Proving the ground-state spin of a seven-site cluster with 10 bonds as the repulsion varies

The seven sites have one orbital each, and the 10 bonds are 1–2–…–7, 1–4, 1–7, 2–4 and 2–5. The Hamiltonian is H = −Σ tᵢⱼhᵢⱼ + U Σ nᵢ↑nᵢ↓, where hᵢⱼ = Σσ (c†ᵢσ cⱼσ + h.c.) hops along a bond. The hopping tᵢⱼ is 1.5 on 2–3 and 3–4, and 1 on the other bonds.

E(S) is the finite model's lowest energy with four electrons and total spin S. Which spin is lowest at each point of 4 ≤ U ≤ 12?

Lower bounds are rounded down, intervals where the spin is proved are rounded inwards, and those that contain a crossing outwards. Percentages come from the printed intervals.

The one-electron levels are −3.541, −1.366, −0.618, 0.366, 1, 1.618 and 2.541, so four free electrons close a shell below a gap of 0.748. Values on a grid prove nothing in between, but each E is a minimum of functions linear in U, and so is concave. It therefore lies above the chord through any two lower bounds, between their points, and below the straight line ⟨H(U)⟩ of any one trial state, whose slope is that state's number of doubly occupied sites. The lower bounds below come from verified Cholesky factorizations (the numbers of multiplets are 196 for S = 0 and 210 for S = 1; 0.2 s in all), and the lines from the lowest state at each point, rounded upwards.

U | E(0) ≥ | line above E(0) | E(1) ≥ | line above E(1) | other spins ≥
4 | −8.2177 | −9.1969 + 0.2449U | −8.0525 | −8.7462 + 0.1735U | −5.1595
7 | −7.6586 | −8.6462 + 0.1412U | −7.6419 | −8.3917 + 0.1072U | −5.1595
8 | −7.5283 | −8.4907 + 0.1204U | −7.5423 | −8.2834 + 0.0927U | −5.1595
12 | −7.1617 | −7.9965 + 0.0696U | −7.2546 | −7.9217 + 0.0557U | −5.1595

The lines above E(1) from U = 8 and 12 meet at U ≈ 9.7757, at a height of −7.3772. The nearest rival chord, under E(0), is at −7.3656 there and clears both ends too, so S = 1 on that whole interval. Between U = 7 and 8, the chord under E(1) minus the line −8.6462 + 0.1412U above E(0) goes from 0.0159 to −0.0257, which gives S = 0 from 7 up to 7.38. Between U = 8 and 7, the chord under E(0) minus the line −8.2834 + 0.0927U above E(1) goes from 0.0135 to −0.0241, which gives S = 1 from 8 down to 7.65. The points were chosen one at a time, each near the middle of a long stretch that was still open. Using every interval's chords and the lines from its two ends, they decide this much:

point added | proved | share of the range left open
4 and 12 | S = 0 on (4, 5.13); S = 1 on (10.8, 12) | 71%
8 | S = 0 on (4, 5.4); S = 1 on (7.84, 12) | 31%
7 | S = 0 on (4, 7.38); S = 1 on (7.65, 12) | 3.4%

The singlet and the triplet cross somewhere in 7.38 ≤ U ≤ 7.65. At U = 8 their lines' slopes are 0.1204 and 0.0927, so raising U favours the triplet.